OHe⁹⁺ at a bond length of 0.1: finding a lower bound with a short, complete proof

An electron moves around two fixed nuclei on the z axis: A, of charge 8, at z = −0.05, and B, of charge 2, at z = 0.05. Its distances are a from A and b from B. E is the ground-state energy. In atomic units, without the constant Coulomb energy between A and B,
  H = −∇²/2 + V, with V = −8/a − 2/b.
A large variational calculation gives a computed E, which guides the searches but is not used in the proofs. The task is to prove a lower bound without a basis set, and to find an upper bound.

The configurations are |a − b| ≤ 0.1 ≤ a + b. Let c = (a² + b² − 0.01)/(2ab), the cosine of the angle between the directions to A and B. The lowest state is unique and has no nodes, so it is a function of a and b. With Δ = ∇²,
  |∇a|² = 1, |∇b|² = 1, ∇a·∇b = c, Δa = 2/a, Δb = 2/b.

The local energy of φ = exp(−S) is
  W = Hφ/φ = V + ΔS/2 − |∇S|²/2.
For any state ψ of this form, integration by parts gives ⟨ψ|H − W|ψ⟩ = ∫|∇ψ − ψ∇φ/φ|²/2 ≥ 0, so E ≥ inf W (Barta's inequality). Here S must be finite inside the region. It may have cusps, but no kink across a surface, which would add a delta function to W. To be checked by hand, the proof must be short, so allow at most 25 terms in the numerator of W minus a constant, as one fraction in a and b. Limits are for ε → 0⁺. Proved bounds are rounded outwards, the window comes from the printed bounds, and its percentage is rounded up.

A beam search adds simple terms to S one at a time, within that limit, with constants sized from the variational calculation. At each step it keeps up to three forms of S, judged by their gap to the computed E and the length of the numerator, and in all it tries about 70. The steps below retrace the start of the winning form, and show in hindsight that all but the last fall short of the final bound. Each new term is compared with others that are picked afterwards, from those that do clearly worse, or from the best few of those that are too long for the search.

Start with S = αa + βb, for which
  W = (α − 8)/a + (β − 2)/b − α²/2 − β²/2 − αβc.
A search over simple configurations finds a few that bound inf W from above.
  At a = ε, b = 0.1 + ε (at A), εW tends to C₁ = α − 8, which must not be negative.
  At a = 0.2, b = 0.1 (on the axis, on the side of B), W is W₁ = −α²/2 − αβ − β²/2 + 5α + 10β − 60.
So inf W ≤ W₁ + 5C₁ = −α²/2 − αβ − β²/2 + 10α + 10β − 100 = −50 − (α + β − 10)²/2. Whatever the coefficients, that is at most −50.

Some candidates for a term γf, with all the coefficients optimized (computed):
  f | terms in the numerator | best γ | inf W
  (a − b)² | 15 | −2.4 | −46.6
  ln(0.3 + a − b) | 15 | 0.41 | −47.1
  ab/(0.03 + ab) | 32 | no gain (meaning under about 1% of what is left to gain)
  ln(0.2 + a + b) | 15 | no gain
  ln(1/200 + (a − b)²) | 28 | −0.022 | −47.6
  ln(0.02 + ab) | 20 | 0.16 | −48.8
  ln(0.02 + b²) | 17 | no gain
The winning form has f = (a − b)², for which Δf = 12 − 4a/b − 4b/a − 4c, so that S = αa + βb + γ(a − b)².
The winning form has one more term, ln(0.1 + a), which raises inf W to about −46.21 (computed). But no short proof is found beyond this step, so stop here.
This step's optimum has α ≈ 7.74, β ≈ 1.67 and γ ≈ −2.36. To leave room to round the coefficients, aim for E ≥ −46.7. No short proof of that is found, so settle for E ≥ −47.

Round the coefficients to fractions one at a time, optimizing the rest again. Repeat with larger denominators, and keep the shortest proof found. With S = 23a/3 + 5b/3 − 5(a − b)²/2,
  ∂S/∂a = 23/3 − 5(a − b)
  ∂S/∂b = 5/3 + 5(a − b)
  ΔS = 46/(3a) + 10/(3b) − 30 + 10a/b + 10b/a + 10c
Multiply W + 47 by D = 360ab, which is positive, one part at a time:
  D(V + 47) = −720a − 2880b + 16920ab
  DΔS/2 = −9 + 600a + 2760b + 2700a² − 5400ab + 2700b²
  D|∇S|²/2 = 20ab(23 − 15a + 15b)² + (1 + 3a − 3b)(23 − 15a + 15b)(−1 + 100a² + 100b²) + 500ab(1 + 3a − 3b)²
    = −23 − 54a + 54b + 2345a² + 10990ab + 2345b² + 5400a³ − 16200a²b + 16200ab² − 5400b³ − 4500a⁴ + 18000a³b − 27000a²b² + 18000ab³ − 4500b⁴
  N = D(W + 47) = 14 − 66a − 174b + 355a² + 530ab + 355b² − 5400a³ + 16200a²b − 16200ab² + 5400b³ + 4500a⁴ − 18000a³b + 27000a²b² − 18000ab³ + 4500b⁴
Put a = v/10 + w and b = 1/10 − v/10 + w, with 0 ≤ v ≤ 1 and w ≥ 0. Then
  5N = 30 − 135v − 580w + 387v² + 6200w² − 288v³ + 36v⁴
    Its terms come closest to cancelling near v = 1, w = 0.048, so try simple squares, including some that are small there, and choose among them by linear programming:
    = 15(1 − 4v)²(1 − v) + 14(1 − 21w)² + 24v²(1 − v)² + 1 + 8w + 3v² + 26w² + 12v⁴
In the final forms, every term is a product of squares and of factors that are nonnegative in the allowed ranges, so W ≥ −47 everywhere, and E ≥ −47.

For an upper bound, try ψ = P exp(−S), with S = α(a + b) and P a polynomial. With the parameters optimized (computed), a constant polynomial gives −43.34. Add up to three more terms, one at a time, for as long as each closes at least 5% of the gap to the computed E and leaves the working short.
For the first of them, 13 candidates are tried. The best, and a few of those that do clearly worse, would give:
  b²: −45.38
  a⁴: −43.35
  b⁴: −43.34
Keep b².
The other 12 are tried for the next term, and are listed in the same way:
  a: −45.39
  b: −45.58
  a²: −45.39
  (a − b)³: −45.43
  a⁴: −45.39
Keep b.
The other 11 are tried for the next term, and are listed in the same way:
  a: −45.65
  (a − b)³: −45.60
  b⁴: −45.71
  a³: −45.58
  a²: −45.63
Keep b⁴.

Take S = 31(a + b)/4 and P = 1 + 25b² + 6b + 165b⁴. By the variational principle E ≤ ⟨WP² + |∇P|²/2⟩/⟨P²⟩, where ⟨X⟩ is the mean of X with weight exp(−2S). Here
  W = V + ΔS/2 − |∇S|²/2 = −1/(4a) + 23/(4b) − 961(1 + c)/16
  P² = 1 + 12b + 86b² + 300b³ + 955b⁴ + 1980b⁵ + 8250b⁶ + 27225b⁸
  |∇P|²/2 = 2(3 + 25b + 330b³)²
Put a = 0.05(λ + μ) and b = 0.05(λ − μ). The volume element is proportional to λ² − μ², with μ from −1 to 1 and λ from 1 to ∞. Every integrand is then a polynomial times exp(−kλ), and the integrals Aₙ of λⁿ exp(−kλ) obey Aₙ = A₀ + nAₙ₋₁/k.
With the exact means, ⟨P²⟩ ≈ 6.0419 and ⟨WP² + |∇P|²/2⟩ ≈ −276.19, which proves E ≤ −45.71.

Together, −47 ≤ E ≤ −45.71, a window of 1.29. The continuum starts at 0, so the state is bound, and the window is at most 2.9% of its binding energy.